The second gap of the optical superlattice 1.5 cos 2x − 2 cos 10x

An atom on the infinite line has H = −d²/dx² + V with V = 1.5 cos 2x − 2 cos 10x, of period π, in recoil units. Bound the gap between bands 2 and 3.

Bounds are rounded outwards (lower ones down, upper ones up). Percentages, and bounds on the gap for this V, come from the printed numbers.

V is even, so by Floquet theory gap n lies between the levels aₙ and bₙ that grow out of cos nx and sin nx. Here they are a₂ and b₂, of period π. Subdividing the period proves V ≥ v = −3.23, against −3.5 from the amplitudes alone.

a₂ is the second level among 1, cos 2x, cos 4x, …, where
V × 1 = 1.5 cos 2x − 2 cos 10x
V cos 2x = 0.75 + 0.75 cos 4x − cos 8x − cos 12x
V cos 4x = 0.75 cos 2x − 0.25 cos 6x − cos 14x
V cos 6x = −0.25 cos 4x + 0.75 cos 8x − cos 16x
Twice the mean of f(H − E)g, for f and g up to cos 6x, is the matrix

  [−2E, 1.5, 0, 0]
  [1.5, 4 − E, 0.75, 0]
  [0, 0.75, 16 − E, −0.25]
  [0, 0, −0.25, 36 − E]

At E = 4.219 its pivots in Gaussian elimination (exact in sign) are −8.44, 0.0477, −0.0236 and 34.4. As two are negative, min–max gives a₂ < 4.219. On the omitted waves H − E ≥ q² + v − E, where q ≥ 8 is the wave number. So the Schur complement is at least the matrix minus Σ uuᵀ/(q² + v − E), with u each wave's column of couplings. For the lower bound take E = 4.194:

omitted | u | denominator
cos 8x | (0, −1, 0, 0.75) | 64 − 3.23 − 4.194 = 56.576
cos 10x | (−2, 0, 0, 0) | 100 − 3.23 − 4.194 = 92.576
cos 12x | (0, −1, 0, 0) | 144 − 3.23 − 4.194 = 136.576
cos 14x | (0, 0, −1, 0) | 196 − 3.23 − 4.194 = 188.576
cos 16x | (0, 0, 0, −1) | 256 − 3.23 − 4.194 = 248.576

The entries that change are
(1, 1): −8.388 − 4/92.576 ≈ −8.4312077
(2, 2): −0.194 − 1/56.576 − 1/136.576 ≈ −0.2189973
(2, 4): 0 + 0.75/56.576 ≈ 0.0132565
(3, 3): 11.806 − 1/188.576 ≈ 11.8006971
(4, 4): 31.806 − 0.5625/56.576 − 1/248.576 ≈ 31.7920347

The pivots become −8.43, 0.0479, 0.0497 and 27.6. As only one is negative, a₂ ≥ 4.194.

b₂ is the lowest level among sin 2x, sin 4x, sin 6x, …, where
V sin 2x = 0.75 sin 4x + sin 8x − sin 12x
V sin 4x = 0.75 sin 2x + 1.75 sin 6x − sin 14x
V sin 6x = 1.75 sin 4x + 0.75 sin 8x − sin 16x
V sin 8x = sin 2x + 0.75 sin 6x + 0.75 sin 10x − sin 18x
Up to sin 8x the matrix is

  [4 − E, 0.75, 0, 1]
  [0.75, 16 − E, 1.75, 0]
  [0, 1.75, 36 − E, 0.75]
  [1, 0, 0.75, 64 − E]

At E = 3.937 its pivots are 0.0630, 3.13, 31.1 and −2.79. As one is negative, b₂ < 3.937. For the lower bound take E = 3.928:

omitted | u | denominator
sin 10x | (0, 0, 0, 0.75) | 100 − 3.23 − 3.928 = 92.842
sin 12x | (−1, 0, 0, 0) | 144 − 3.23 − 3.928 = 136.842
sin 14x | (0, −1, 0, 0) | 196 − 3.23 − 3.928 = 188.842
sin 16x | (0, 0, −1, 0) | 256 − 3.23 − 3.928 = 248.842
sin 18x | (0, 0, 0, −1) | 324 − 3.23 − 3.928 = 316.842

The entries that change are
(1, 1): 0.072 − 1/136.842 ≈ 0.064692
(2, 2): 12.072 − 1/188.842 ≈ 12.066705
(3, 3): 32.072 − 1/248.842 ≈ 32.067981
(4, 4): 60.072 − 0.5625/92.842 − 1/316.842 ≈ 60.062785

The pivots become 0.0647, 3.37, 31.2 and 3.27. As none is negative, b₂ ≥ 3.928.

So 0.257 ≤ a₂ − b₂ ≤ 0.291. With other numbers of waves in each sector:

waves | b₂ | a₂ | uncertainty/gap | time
2 | [3.928, 3.954] | [4.177, 4.264] | 42% | 2 ms
3 | [3.928, 3.953] | [4.194, 4.219] | 19% | 3 ms
4 | [3.9289, 3.9363] | [4.194, 4.219] | 12% | 3 ms
5 | [3.9289, 3.9363] | [4.1951, 4.2033] | 5.9% | 3 ms
6 | [3.929125, 3.929152] | [4.1952, 4.2021] | 2.6% | 3 ms
7 | [3.9291263, 3.9291274] | [4.195377, 4.195403] | 0.010% | 2 ms
8 | [3.92912632, 3.92912731] | [4.19537809, 4.19537906] | 0.00074% | 2 ms

The gap therefore lies in [0.26625078, 0.26625274]. Against a₂ ≈ 4.195378 (from a more precise calculation), the upper bound from four waves, 4.218904, is 0.023526 too high and the lower one, 4.194163, is 0.001215 too low. Using the smallest denominator throughout would leave it 0.011770 too low. Aronszajn's projection of V − v on the same waves leaves it 0.000966 too low.

Perturbatively, a₂ − b₂ is about twice the amplitude for scattering from wave number −2 to 2. Keeping only forward steps:
−2 → 0 → 2: 0.75×0.75/4 ≈ 0.1406
Twice that is about 0.281, which is 1.06 times the true value.

Changing one amplitude:

amplitude of cos 10x | a₂ − b₂
2 | [0.265, 0.266]
0 | [0.265, 0.266]
−1 | [0.265, 0.266]
−2 | [0.266, 0.267]
−4 | [0.267, 0.268]
−6 | [0.268, 0.269]